LiBe⁶⁺ at a bond length of 0.6, lowest π state: a lower bound from the local energy of a combination of Slater functions

An electron moves around these fixed nuclei, with positions (x, y, z) in bohr:
  1: charge 4 at (0, 0, −0.178)
  2: charge 3 at (0, 0, 0.422)
E is the lowest level that is odd in x. In atomic units, without the constant repulsion between the nuclei, H = −∇²/2 + V, where V is the sum over the nuclei of −(charge)/(distance from the nucleus). The lowest such state is χ = x times a positive function, as it has no nodes beyond those that its symmetry forces. Since ∇²χ = 0, ∇²(χf) = χΔf, where Δf = ∇²f + 2∇χ·∇f/χ.
A variational calculation with many Gaussians gives E ≈ −5.216 (computed). The task is to prove a lower bound without a basis set.

Terms that are alike share a coefficient, and are written as sums:
  Σ is over all the nuclei
  Σ_A is over nucleus 1
  Σ_B is over nucleus 2
  Σ_K is over the pair (1, 2), 0.60 apart
Inside a sum, a is the electron's distance from the first nucleus and b from the second. So |∇a| = 1 and Δa = 4/a, and c = ∇a·∇b is the cosine of the angle between the directions to the two nuclei. Also r² = x² + y² + z².

For a positive function P, which may have cusps but no kink across a surface, the local energy of φ = χP is
  W = Hφ/φ = V − ΔP/(2P).
For any state ψ of this symmetry, integration by parts gives ⟨ψ|H − W|ψ⟩ = ∫|∇ψ − ψ∇φ/φ|²/2 ≥ 0, so E ≥ inf W (Barta's inequality). If P is a linear combination of fixed functions, W ≥ a given bound is one linear constraint on the coefficients for each point, so the best bound comes from linear programs, and needs no integrals. Only a few constraints are active. Adding a multiple of f to P changes W at the rate ((V − W)f − Δf/2)/P. The sum of these rates, weighted by the active constraints' Lagrange multipliers, is the rate at which the best bound starts to change, so it gives the coefficient's sign. The exception is an f that outgrows P far away, as a negative coefficient would then make P negative. Limits are for ε → 0⁺. Where W diverges, the constraint is that its leading coefficient is not negative, and the rates are those of that coefficient. The rates use the printed coefficients. Multipliers and optimized values are only computed. The multipliers add up to 1, apart from those where W diverges, and negligible ones are left out. “Proved” means that P > 0 and W ≥ the bound were verified for all configurations by interval arithmetic on boxes, with 1/r as a coordinate far away, and with each pole bounded through its coefficient. Proved bounds are rounded down, and the gaps and their percentages come from the bounds and E as printed.

Far away, W tends to −k²/2 if P falls off as exp(−kr), so the bound can only approach E if k ≤ √(−2E) ≈ 3.23. Start with equal orbitals on all the nuclei, P = Σ(exp(−2.9a)). At a nucleus, W has a pole with coefficient 5.8/P minus the charge. For one nucleus of each kind:
  nucleus 1: P ≈ 1.176, coefficient 0.932
  nucleus 2: P ≈ 1.176, coefficient 1.932
No pole is negative, and E ≥ −8.5 is proved, which leaves a gap of 3.3 to the computed E. W is lowest at (0, 0, 0.1), 0.28 from nucleus 1, which is constraint (1).

Each new term comes from a scan of simple ones, with exponents and constants sized from the variational calculation. Every candidate in turn is added, with all the coefficients roughly optimized, and is set aside if that fails or makes them very large. One of the rest is picked by how close its bound comes to the computed E, with a penalty for a long formula. The other candidates shown are sampled afterwards, favouring those that gain, but leaving out any that beat it or nearly tie. Pairs of the candidates shown are tried too, though some may be skipped. A pair is kept only if it looks clearly better than those tried that include the term picked and have no tiny coefficient. The search also tries dropping a term that it added earlier. These tries are reported only when they are adopted.

Round 1. About 60 candidates are tried for a term βf, including these:
  f = Σ_K(exp(−1.45a − 1.45b)/(a + b)), Δf = Σ_K((−5.8/(a(a + b)) − 5.8/(b(a + b)) + 4.205(1 + c)/(a + b) − 4/(a(a + b)²) − 4/(b(a + b)²) + 5.8(1 + c)/(a + b)² + 4(1 + c)/(a + b)³) exp(−1.45a − 1.45b)).
  f = Σ_K(exp(−5a − 5b)), Δf = Σ_K((−20/a − 20/b + 50 + 50c) exp(−5a − 5b)).
  f = Σ_K(exp(−2a − 2b)), Δf = Σ_K((−8/a − 8/b + 8 + 8c) exp(−2a − 2b)).
  f = Σ_K(exp(−2.9a − 1.45b)), Δf = Σ_K((−11.6/a − 5.8/b + 2.1025(5 + 4c)) exp(−2.9a − 1.45b)).
  f = Σ_B(a³ exp(−2.9a)), Δf = Σ_B((18a − 29a² + 8.41a³) exp(−2.9a)). It outgrows P far away, so β ≥ 0.
One more from the sample is left out, because its weighted sum of rates is unreliable.
With all the coefficients optimized again:
  f | rate at (1) | best β | bound
  Σ_K(exp(−1.45a − 1.45b)/(a + b)) | 22 | 1.1 | −6.0
  Σ_K(exp(−5a − 5b)) | 3.1 | 2.9 | −6.7
  Σ_K(exp(−2a − 2b)) | 4.1 | 2.2 | −5.7
  Σ_K(exp(−2.9a − 1.45b)) | 4.5 | 1.9 | −5.8
  Σ_B(a³ exp(−2.9a)) | −0.96 | no gain (meaning under about 1% of what is left to gain)
Keep Σ_K(exp(−2a − 2b)), so that P = Σ(exp(−2.9a)) + β Σ_K(exp(−2a − 2b)).
With β = 2, E ≥ −5.73 is proved, which leaves a gap of 0.51.
At the optimum, the active constraint is:
  (1) (0.7, 0, 0), 0.72 from nucleus 1: multiplier 1

Round 2. About 60 candidates are tried for a term γf, including these:
  f = z exp(−2.9√(0.5 + r²))/(0.5 + r²), Δf = (−20.3z/((0.5 + r²)√(0.5 + r²)) − 14z/(0.5 + r²)² + 8.41r²z/(0.5 + r²)² + 14.5r²z/((0.5 + r²)²√(0.5 + r²)) + 8r²z/(0.5 + r²)³) exp(−2.9√(0.5 + r²)).
  f = Σ_A(exp(−2.9a)/(2 + a)), Δf = Σ_A((−11.6/(a(2 + a)) + 8.41/(2 + a) − 4/(a(2 + a)²) + 5.8/(2 + a)² + 2/(2 + a)³) exp(−2.9a)).
  f = Σ_K(exp(−2.32a − 0.58b)), Δf = Σ_K((−9.28/a − 2.32/b + 0.3364(17 + 8c)) exp(−2.32a − 0.58b)).
  f = exp(−4√(0.5 + r²)), Δf = (16r²/(0.5 + r²) + 4r²/((0.5 + r²)√(0.5 + r²)) − 20/√(0.5 + r²)) exp(−4√(0.5 + r²)).
  f = exp(−2.9√(0.5 + r²)), Δf = (8.41r²/(0.5 + r²) + 2.9r²/((0.5 + r²)√(0.5 + r²)) − 14.5/√(0.5 + r²)) exp(−2.9√(0.5 + r²)).
  f = Σ_K((a + b) exp(−1.45a − 1.45b)), Δf = Σ_K((4/a − 5.8(a + b)/a + 4/b − 5.8(a + b)/b − 5.8(1 + c) + 4.205(1 + c)(a + b)) exp(−1.45a − 1.45b)). It outgrows P far away, so γ ≥ 0.
  f = Σ_A(a exp(−4a)), Δf = Σ_A((4/a − 24 + 16a) exp(−4a)).
With all the coefficients optimized again:
  f | rate at (1) | best γ | bound
  z exp(−2.9√(0.5 + r²))/(0.5 + r²) | 0 | no gain
  Σ_A(exp(−2.9a)/(2 + a)) | 0.024 | 0.66 | −5.71
  Σ_K(exp(−2.32a − 0.58b)) | 0.21 | 2.2 | −5.56
  exp(−4√(0.5 + r²)) | 0.098 | 3.4 | −5.48
  exp(−2.9√(0.5 + r²)) | 0.18 | 1.3 | −5.57
  Σ_K((a + b) exp(−1.45a − 1.45b)) | 0.17 | 0.23 | −5.70
  Σ_A(a exp(−4a)) | 0.17 | 0.55 | −5.64
Keep exp(−4√(0.5 + r²)), so that P = Σ(exp(−2.9a)) + β Σ_K(exp(−2a − 2b)) + γ exp(−4√(0.5 + r²)).
With γ = 3.4 and β = 1.8, E ≥ −5.5 is proved, which leaves a gap of 0.28.
At the optimum, the active constraints are:
  (1) (1, 0, 0.1), 1.0 from nucleus 1: multiplier 0.86
  (2) (0.22, 0, −0.07), 0.25 from nucleus 1: multiplier 0.14

Round 3. So far k = 2.9. Try other values in P = Σ(exp(−ka)) + β Σ_K(exp(−2a − 2b)) + γ exp(−4√(0.5 + r²)), optimizing the coefficients for each:
  k = 2.3: −6.193
  k = 2.5: −5.833
  k = 2.8: −5.489
  k = 2.9: −5.485
  k = 3: −5.531
  k = 3.2: −5.704
So k stays at 2.9.

Round 4. About 60 candidates are tried for a term δf, including these:
  f = Σ_B(a³ exp(−2.9a)). It outgrows P far away, so δ ≥ 0.
  f = Σ_K((a + b) exp(−1.45a − 1.45b)). It outgrows P far away, so δ ≥ 0.
  f = Σ_K((b² − a²) exp(−4b)), Δf = Σ_K((16a²/b − 32b − 16a² + 16ac + 16b²) exp(−4b)).
  f = Σ_K(exp(−2.32a − 0.58b)).
  f = Σ_K((b − a) exp(−2.9b)), Δf = Σ_K((−4/a + 4/b − 11.6(b − a)/b + 5.8(c − 1) + 8.41(b − a)) exp(−2.9b)).
  f = Σ_K(exp(−2.9b)/(1 + a)), Δf = Σ_K((−11.6/(b(1 + a)) + 8.41/(1 + a) − 4/(a(1 + a)²) + 5.8c/(1 + a)² + 2/(1 + a)³) exp(−2.9b)).
  f = Σ_B(a exp(−2.9a)), Δf = Σ_B((4/a − 17.4 + 8.41a) exp(−2.9a)). It outgrows P far away, so δ ≥ 0.
With all the coefficients optimized again:
  f | rates at (1), (2) | weighted sum | best δ | bound
  Σ_B(a³ exp(−2.9a)) | 0.083, −0.65 | −0.020 | no gain
  Σ_K((a + b) exp(−1.45a − 1.45b)) | 0.81, −2.6 | 0.33 | 0.087 | −5.471
  Σ_K((b² − a²) exp(−4b)) | 0.14, 0.20 | 0.15 | 0.46 | −5.409
  Σ_K(exp(−2.32a − 0.58b)) | 0.12, 0.61 | 0.19 | 1.2 | −5.381
  Σ_K((b − a) exp(−2.9b)) | 0.16, 0.76 | 0.24 | 0.55 | −5.340
  Σ_K(exp(−2.9b)/(1 + a)) | −0.060, −0.52 | −0.12 | −0.76 | −5.425
  Σ_B(a exp(−2.9a)) | 0.35, −1.0 | 0.16 | 0.12 | −5.476
Keep Σ_K((b − a) exp(−2.9b)), so that P = Σ(exp(−2.9a)) + β Σ_K(exp(−2a − 2b)) + γ exp(−4√(0.5 + r²)) + δ Σ_K((b − a) exp(−2.9b)).
With δ = 0.55, γ = 2.6 and β = 1.03, E ≥ −5.343 is proved, which leaves a gap of 0.13.
At the optimum, the active constraints are:
  (1) (0.9, 0, 0.2), 0.93 from nucleus 2: multiplier 0.77
  (2) (0.27, 0, −0.05), 0.30 from nucleus 1: multiplier 0.16
  (3) (0, 0, 0.9), 0.48 from nucleus 2: multiplier 0.07

Round 5. About 55 candidates are tried for a term ηf, including these:
  f = z exp(−4√(2 + r²)), Δf = (16r²z/(2 + r²) + 4r²z/((2 + r²)√(2 + r²)) − 28z/√(2 + r²)) exp(−4√(2 + r²)).
  f = Σ_K(exp(−2.32a − 0.58b)).
  f = Σ_K((a² − b²) exp(−4a)), Δf = Σ_K((−32a + 16b²/a + 16a² − 16b² + 16bc) exp(−4a)).
  f = Σ_B(exp(−2.9a)/(1 + a)), Δf = Σ_B((−11.6/(a(1 + a)) + 8.41/(1 + a) − 4/(a(1 + a)²) + 5.8/(1 + a)² + 2/(1 + a)³) exp(−2.9a)).
  f = z² exp(−4√(0.5 + r²)), Δf = (2 + 16r²z²/(0.5 + r²) + 4r²z²/((0.5 + r²)√(0.5 + r²)) − 36z²/√(0.5 + r²)) exp(−4√(0.5 + r²)).
With all the coefficients optimized again:
  f | rates at (1), (2), (3) | weighted sum | best η | bound
  z exp(−4√(2 + r²)) | 0.0048, 0.00068, 0.0041 | 0.0041 | 5.2 | −5.328
  Σ_K(exp(−2.32a − 0.58b)) | 0.025, 0.43, −0.46 | 0.056 | 0.24 | −5.332
  Σ_K((a² − b²) exp(−4a)) | 0.20, 0.31, −0.0036 | 0.20 | 0.16 | −5.317
  Σ_B(exp(−2.9a)/(1 + a)) | −0.12, −0.97, 2.2 | −0.094 | −0.090 | −5.335
  z² exp(−4√(0.5 + r²)) | −0.039, −0.048, 0.11 | −0.030 | −0.56 | −5.330
Keep Σ_K((a² − b²) exp(−4a)), so that P = Σ(exp(−2.9a)) + β Σ_K(exp(−2a − 2b)) + γ exp(−4√(0.5 + r²)) + δ Σ_K((b − a) exp(−2.9b)) + η Σ_K((a² − b²) exp(−4a)).
With η = 0.16, δ = 0.55, γ = 2.2 and β = 1, E ≥ −5.32 is proved, which leaves a gap of 0.10.
At the optimum, the active constraints are:
  (1) (0.9, 0, 0.1), 0.94 from nucleus 1: multiplier 0.59
  (2) (0.33, 0, −0.15), 0.33 from nucleus 1: multiplier 0.33
  (3) (0, 0, 0.9), 0.48 from nucleus 2: multiplier 0.08

Round 6. About 55 candidates are tried for a term ζf, including these:
  f = Σ_K(exp(−5a − 5b)).
  f = Σ_K(exp(−2.32a − 0.58b)).
  f = Σ_K(exp(−2.9a)/(1 + b)), Δf = Σ_K((−11.6/(a(1 + b)) + 8.41/(1 + b) − 4/(b(1 + b)²) + 5.8c/(1 + b)² + 2/(1 + b)³) exp(−2.9a)).
  f = Σ_K(exp(−1.45a − 2.9b)), Δf = Σ_K((−5.8/a − 11.6/b + 2.1025(5 + 4c)) exp(−1.45a − 2.9b)).
  f = Σ_A(exp(−2.9a)/(1 + a)), Δf = Σ_A((−11.6/(a(1 + a)) + 8.41/(1 + a) − 4/(a(1 + a)²) + 5.8/(1 + a)² + 2/(1 + a)³) exp(−2.9a)).
With all the coefficients optimized again:
  f | rates at (1), (2), (3) | weighted sum | best ζ | bound
  Σ_K(exp(−5a − 5b)) | −0.011, −0.014, −0.036 | −0.014 | −0.33 | −5.313
  Σ_K(exp(−2.32a − 0.58b)) | 0.050, 0.42, −0.48 | 0.13 | 0.26 | −5.298
  Σ_K(exp(−2.9a)/(1 + b)) | −0.095, 0.81, −0.33 | 0.18 | 0.30 | −5.288
  Σ_K(exp(−1.45a − 2.9b)) | −0.14, −0.095, 0.13 | −0.10 | −0.58 | −5.281
  Σ_A(exp(−2.9a)/(1 + a)) | −0.15, 1.4, −0.32 | 0.35 | 0.19 | −5.285
Keep Σ_K(exp(−1.45a − 2.9b)), so that P = Σ(exp(−2.9a)) + β Σ_K(exp(−2a − 2b)) + γ exp(−4√(0.5 + r²)) + δ Σ_K((b − a) exp(−2.9b)) + η Σ_K((a² − b²) exp(−4a)) + ζ Σ_K(exp(−1.45a − 2.9b)).
With ζ = −0.6, η = 0.18, δ = 0.457, γ = 2.5 and β = 1.41, E ≥ −5.283 is proved, which leaves a gap of 0.067.
At the optimum, the active constraints are:
  (1) (0.95, 0, 0.13), 0.99 from nucleus 2: multiplier 0.781
  (2) (0.33, 0, 0.04), 0.40 from nucleus 1: multiplier 0.16
  (3) (0, 0, −0.4), 0.22 from nucleus 1: multiplier 0.05
  (4) (0, 0, 0.5), 0.078 from nucleus 2: multiplier 0.009

Round 7. About 55 candidates are tried for a term κf, including these:
  f = z exp(−2.9√(2 + r²))/(2 + r²), Δf = (−20.3z/((2 + r²)√(2 + r²)) − 14z/(2 + r²)² + 8.41r²z/(2 + r²)² + 14.5r²z/((2 + r²)²√(2 + r²)) + 8r²z/(2 + r²)³) exp(−2.9√(2 + r²)).
  f = z² exp(−2.9√(2 + r²))/(2 + r²), Δf = (2/(2 + r²) − 26.1z²/((2 + r²)√(2 + r²)) − 18z²/(2 + r²)² + 8.41r²z²/(2 + r²)² + 14.5r²z²/((2 + r²)²√(2 + r²)) + 8r²z²/(2 + r²)³) exp(−2.9√(2 + r²)).
  f = z² exp(−4√(0.5 + r²)).
  f = Σ_B(a exp(−2.9a)). It outgrows P far away, so κ ≥ 0.
  f = exp(−4√(2 + r²)), Δf = (16r²/(2 + r²) + 4r²/((2 + r²)√(2 + r²)) − 20/√(2 + r²)) exp(−4√(2 + r²)).
  f = Σ_K(b² exp(−2.9a)), Δf = Σ_K((10 − 11.6b²/a + 8.41b² − 11.6bc) exp(−2.9a)). It outgrows P far away, so κ ≥ 0.
  f = Σ_K(a² exp(−2.9b)), Δf = Σ_K((10 − 11.6a²/b + 8.41a² − 11.6ac) exp(−2.9b)). It outgrows P far away, so κ ≥ 0.
With all the coefficients optimized again:
  f | rates at (1), (2), (3), (4) | weighted sum | best κ | bound
  z exp(−2.9√(2 + r²))/(2 + r²) | 0.0073, −0.00036, 0.022, −0.093 | 0.0059 | 1.1 | −5.277
  z² exp(−2.9√(2 + r²))/(2 + r²) | −0.014, −0.0085, −0.013, −0.049 | −0.013 | −1.5 | −5.262
  z² exp(−4√(0.5 + r²)) | −0.050, −0.053, −0.023, −0.22 | −0.051 | −0.55 | −5.261
  Σ_B(a exp(−2.9a)) | 0.29, −0.80, −1.2, −17 | −0.11 | no gain
  exp(−4√(2 + r²)) | 0.0087, −0.016, −0.035, −0.089 | 0.0017 | 10 | −5.269
  Σ_K(b² exp(−2.9a)) | −0.15, −1.8, 2.2, −0.71 | −0.30 | no gain
  Σ_K(a² exp(−2.9b)) | −0.14, −1.5, −0.49, 11 | −0.27 | no gain
Keep z² exp(−4√(0.5 + r²)), so that P = Σ(exp(−2.9a)) + β Σ_K(exp(−2a − 2b)) + γ exp(−4√(0.5 + r²)) + δ Σ_K((b − a) exp(−2.9b)) + η Σ_K((a² − b²) exp(−4a)) + ζ Σ_K(exp(−1.45a − 2.9b)) + κz² exp(−4√(0.5 + r²)).
With κ = −0.55, ζ = −0.6, η = 0.17, δ = 0.456, γ = 2.6 and β = 1.401, E ≥ −5.263 is proved, which leaves a gap of 0.047.

In all, P = Σ(exp(−2.9a)) + 1.401 Σ_K(exp(−2a − 2b)) + 2.6 exp(−4√(0.5 + r²)) + 0.456 Σ_K((b − a) exp(−2.9b)) + 0.17 Σ_K((a² − b²) exp(−4a)) − 0.6 Σ_K(exp(−1.45a − 2.9b)) − 0.55z² exp(−4√(0.5 + r²))
gives E ≥ −5.263. The gap is 0.90% of the binding energy, −E.